Three quarks of masses 2, 2 and 15 with a Coulomb strength of 1/4

In the 3D continuum (ħ = 1), with no exchange symmetry imposed, H = p₁²/4 + p₂²/4 + p₃²/30 + Σ (rᵢⱼ − 1/(4rᵢⱼ)). Bound the lowest energy E at zero total momentum.

Final and intermediate bounds are rounded outwards (lower ones down, upper ones up), with their coefficients rounded in the safe direction. Gaps come from the printed numbers.

1. Sharing the kinetic energy. Each of these momenta is conjugate to its pair's separation, and is squared using p₁ + p₂ + p₃ = 0:
k₁₂ = p₁/2 − p₂/2, k₁₂² = p₁²/2 + p₂²/2 − p₃²/4
k₁₃ = 0.7p₁ − 0.3p₃, k₁₃² = 0.7p₁² − 0.21p₂² + 0.3p₃²
k₂₃ = 0.7p₂ − 0.3p₃, k₂₃² = −0.21p₁² + 0.7p₂² + 0.3p₃²
The kinetic energy is at least 0.316k₁₂² + 0.187k₁₃² + 0.187k₂₃², term by term:
p₁²: (1/2)·0.316 + 0.7·0.187 − 0.21·0.187 ≤ 1/4
p₂²: (1/2)·0.316 − 0.21·0.187 + 0.7·0.187 ≤ 1/4
p₃²: −(1/4)·0.316 + 0.3·0.187 + 0.3·0.187 ≤ 1/30

2. The pairs. H is at least the sum of three pair Hamiltonians, each its ak² plus its potential. If φu > 0 and Q = r(h − ε)(φu)/φ ≥ 0, then h ≥ ε, by Barta's inequality. The polynomial u is the series solution of Q = 0, cut off and rounded down.
As 0.316 ≥ 1/3.17, pair 12 is at least h/3.17, with h = −∇² − 0.7925/r + 3.17r.
ε = 3.90, φ = exp(−3r): Q = −ru″ − (2 − 6r)u′ + (5.2075 − 12.9r + 3.17r²)u.
Then u = 1 + 2.60r + 2.70r² + 1.34r³ gives Q ≥ 0.0075 + 0.0395r + 0.01025r² + 4.510r³ − 8.727r⁴ + 4.247r⁵ ≥ 0, as 8.727² ≤ 4·4.510·4.247.
As 0.187 ≥ 1/5.35, pairs 13 and 23 are each at least h/5.35, with h = −∇² − 1.3375/r + 5.35r.
ε = 4.87, φ = exp(−3.7r): Q = −ru″ − (2 − 7.4r)u′ + (6.0625 − 18.56r + 5.35r²)u.
Then u = 1 + 3.03r + 3.70r² + 2.19r³ gives Q ≥ 0.0025 + 0.03137r + 0.02445r² + 9.433r³ − 20.86r⁴ + 11.71r⁵ ≥ 0, as 20.86² ≤ 4·9.433·11.71.
So E ≥ 3.90/3.17 + 4.87/5.35 + 4.87/5.35 ≥ 3.050.

3. A Gaussian. Take ψ = exp(−(r₁₂² + 3r₁₃² + 3r₂₃²)/2), and read its coefficients as conductances, with Laplacian
L = [4, −1, −3; −1, 4, −3; −3, −3, 6].
With node 3 grounded, its inverse is [4, 1; 1, 4]/15.
The resistances Rᵢⱼ are 6 (12), 4 (13) and 4 (23), over 15. Each component of rᵢⱼ has the variance Rᵢⱼ/2, so ⟨r⟩ = 2√(R/π) and ⟨1/r⟩ = 2/√(πR), while ⟨pᵢ²⟩ = 3Lᵢᵢ/2. The kinetic energy is (3/4)(4/2 + 4/2 + 6/15) = 3.3, Σ⟨1/r⟩ = 2√(15/π)·(1/√6 + 1/√4 + 1/√4) ≥ 6.1543, and Σ⟨r⟩ = 2(√6 + √4 + √4)/√(15π) ≤ 1.8791.

4. The upper bound. Stretching that state by t gives ⟨H⟩ ≤ 3.3/t² + 1.8791t − 1.5385/t. At t = 1.34, E ≤ 3.208.

Result: 3.050 ≤ E ≤ 3.208. The gap is 8.6% of the trial state's kinetic energy, 3.3/1.34² ≈ 1.84. Exact pair levels, which guided each ε, would give 3.140, and a basis of Gaussians gives 3.164 (both uncertified).

Second case. With no exchange symmetry imposed, H = p₁²/4 + p₂²/4 + p₃²/30 + Σ (rᵢⱼ − 0.4/rᵢⱼ).

1. Sharing the kinetic energy.
k₁₂ = p₁/2 − p₂/2, k₁₂² = p₁²/2 + p₂²/2 − p₃²/4
k₁₃ = 3p₁/4 − p₃/4, k₁₃² = 3p₁²/4 − 3p₂²/16 + p₃²/4
k₂₃ = 3p₂/4 − p₃/4, k₂₃² = −3p₁²/16 + 3p₂²/4 + p₃²/4
The kinetic energy is at least 0.272k₁₂² + 76k₁₃²/375 + 76k₂₃²/375, term by term:
p₁²: (1/2)·0.272 + (3/4)(76/375) − (3/16)(76/375) = 1/4
p₂²: (1/2)·0.272 − (3/16)(76/375) + (3/4)(76/375) = 1/4
p₃²: −(1/4)·0.272 + (1/4)(76/375) + (1/4)(76/375) = 1/30

2. The pairs.
As 0.272 ≥ 1/3.68, pair 12 is at least h/3.68, with h = −∇² − 1.472/r + 3.68r.
ε = 3.36, φ = exp(−3.3r): Q = −ru″ − (2 − 6.6r)u′ + (5.128 − 14.25r + 3.68r²)u.
Then u = 1 + 2.564r + 2.636r² + 1.287r³ gives Q ≥ 0.004592r + 0.011608r² + 3.9548r³ − 8.6393r⁴ + 4.7361r⁵ ≥ 0, as 8.6393² ≤ 4·3.9548·4.7361.
As 76/375 ≥ 1/4.94, pairs 13 and 23 are each at least h/4.94, with h = −∇² − 1.976/r + 4.94r.
ε = 3.44, φ = exp(−3.7r): Q = −ru″ − (2 − 7.4r)u′ + (5.424 − 17.13r + 4.94r²)u.
Then u = 1 + 2.71r + 2.93r² + 1.48r³ gives Q ≥ 0.004 + 0.04304r + 0.01402r² + 4.080r³ − 10.88r⁴ + 7.311r⁵ ≥ 0, as 10.88² ≤ 4·4.080·7.311.
So E ≥ 3.36/3.68 + 3.44/4.94 + 3.44/4.94 ≥ 2.305.

3. A Gaussian. As in the last case.

4. The upper bound. Stretching that state by t gives ⟨H⟩ ≤ 3.3/t² + 1.8791t − 2.4617/t. At t = 1.24, E ≤ 2.492.

Result: 2.305 ≤ E ≤ 2.492. The gap is 8.7% of the trial state's kinetic energy, 3.3/1.24² ≈ 2.15. Exact pair levels would give 2.376, and a basis of Gaussians gives 2.412 (both uncertified).